Anticommutation bounds for the Kitaev model in a field on a trivalent cage of 2 triangles, 1 quadrilateral, 4 pentagons and 2 hexagons

With Pauli matrices X, Y, Z on 14 sites, H is the sum of
−2XᵢXⱼ on i–j = 1–6, 2–3, 4–5, 7–8, 9–10, 11–12, 13–14
−YᵢYⱼ on i–j = 1–3, 2–13, 4–14, 5–6, 7–12, 8–9, 10–11
−ZᵢZⱼ on i–j = 1–2, 3–4, 5–8, 6–7, 9–11, 10–14, 12–13
−Zᵢ on every site
Bound its lowest eigenvalue E₀.

Bounds, including those on the stars' eigenvalues, are rounded outwards (lower ones down, upper ones up). Percentages come from the printed bounds.

The 35 terms alone give E₀ ≥ −7×2 − 28×1 = −42. If strings P anticommute in pairs, (Σ cP)² = Σ c². Split H into such groups, and add up their minima:
  −2X₁X₆ − Y₅Y₆ − Z₆ ≥ −√6
  −2X₂X₃ − Y₁Y₃ − Z₃ ≥ −√6
  −2X₄X₅ − Y₄Y₁₄ − Z₃Z₄ ≥ −√6
  −2X₇X₈ − Y₇Y₁₂ − Z₇ ≥ −√6
  −2X₉X₁₀ − Y₈Y₉ − Z₉ ≥ −√6
  −2X₁₁X₁₂ − Y₁₀Y₁₁ − Z₁₁ ≥ −√6
  −2X₁₃X₁₄ − Y₂Y₁₃ − Z₁₃ ≥ −√6
  the 14 terms left, one by one, ≥ −14
So E₀ ≥ −7×√6 − 14×1 ≥ −31.147.

Halving some terms between two groups does better:
  −X₁X₆ − 0.5Y₁Y₃ − Z₁Z₂ ≥ −1.5
  −X₁X₆ − 0.5Y₅Y₆ − Z₆Z₇ ≥ −1.5
  −X₂X₃ − 0.5Y₁Y₃ − Z₃Z₄ ≥ −1.5
  −X₂X₃ − 0.5Y₂Y₁₃ − Z₂ ≥ −1.5
  −X₄X₅ − 0.5Y₄Y₁₄ − Z₄ ≥ −1.5
  −X₄X₅ − 0.5Y₅Y₆ − Z₅ ≥ −1.5
  −X₇X₈ − 0.5Y₈Y₉ − Z₅Z₈ ≥ −1.5
  −X₇X₈ − 0.5Y₈Y₉ − Z₈ ≥ −1.5
  −X₉X₁₀ − 0.5Y₁₀Y₁₁ − Z₉Z₁₁ ≥ −1.5
  −X₉X₁₀ − 0.5Y₁₀Y₁₁ − Z₁₀ ≥ −1.5
  −X₁₁X₁₂ − 0.5Y₇Y₁₂ − Z₁₂Z₁₃ ≥ −1.5
  −X₁₁X₁₂ − 0.5Y₇Y₁₂ − Z₁₂ ≥ −1.5
  −X₁₃X₁₄ − 0.5Y₂Y₁₃ − Z₁₃ ≥ −1.5
  −X₁₃X₁₄ − 0.5Y₄Y₁₄ − Z₁₀Z₁₄ ≥ −1.5
  the 7 terms left, one by one, ≥ −7
So E₀ ≥ −14×1.5 − 7×1 ≥ −28.000.

Or split H into stars, each with the field on a site and half of each of its bonds. Their lowest eigenvalues are at least −1.871 for {1…14}, so E₀ ≥ −26.194.

From above, take a stabilizer state with Z₁ = Z₂ = Z₃ = Z₄ = Z₅ = Z₆ = Z₇ = Z₈ = Z₉ = Z₁₀ = Z₁₁ = Z₁₂ = Z₁₃ = Z₁₄ = +1. Then Z₁Z₂ = Z₁·Z₂ = +1, Z₃Z₄ = Z₃·Z₄ = +1, Z₅Z₈ = Z₅·Z₈ = +1, Z₆Z₇ = Z₆·Z₇ = +1, Z₉Z₁₁ = Z₉·Z₁₁ = +1, Z₁₀Z₁₄ = Z₁₀·Z₁₄ = +1 and Z₁₂Z₁₃ = Z₁₂·Z₁₃ = +1. The other 14 terms average 0, as each anticommutes with one of these (X₁X₆ with Z₁, X₂X₃ with Z₂, X₄X₅ with Z₄, X₇X₈ with Z₇, X₉X₁₀ with Z₉, X₁₁X₁₂ with Z₁₁, X₁₃X₁₄ with Z₁₃, Y₁Y₃ with Z₁, …). So E₀ ≤ −21×1 = −21.

A Lanczos vector on 16,384 states certifies E₀ ≤ −25.14538. Relative to that upper bound, the groups are 11% off, the stars 4.2% and the stabilizer state 16%. A moment bound minimizes ⟨H⟩ requiring only ⟨O†O⟩ ≥ 0, for O in the span of 1 and:
  the 42 single Paulis (191 moments after symmetry): E₀ ≥ −28.586, 14% off
  the 35 terms, knowing only which anticommute (Lovász): E₀ ≥ −26.192, 4.2% off
  the terms, with their true products (539 moments, 0.1 s): E₀ ≥ −25.441, 1.2% off
  + all strings on a site or bond (3262 moments, 9 s): E₀ ≥ −25.173, 0.11% off
  + products of touching terms (4835 moments, 22 s): E₀ ≥ −25.1544, 0.036% off

Uncertified means of each type of term:
term | Lovász | last relaxation | a ground state
XX | 0.535 | 0.458 | 0.456
YY | 0.267 | 0.210 | 0.207
ZZ | 0.802 | 0.751 | 0.751
Z | 0.802 | 0.858 | 0.861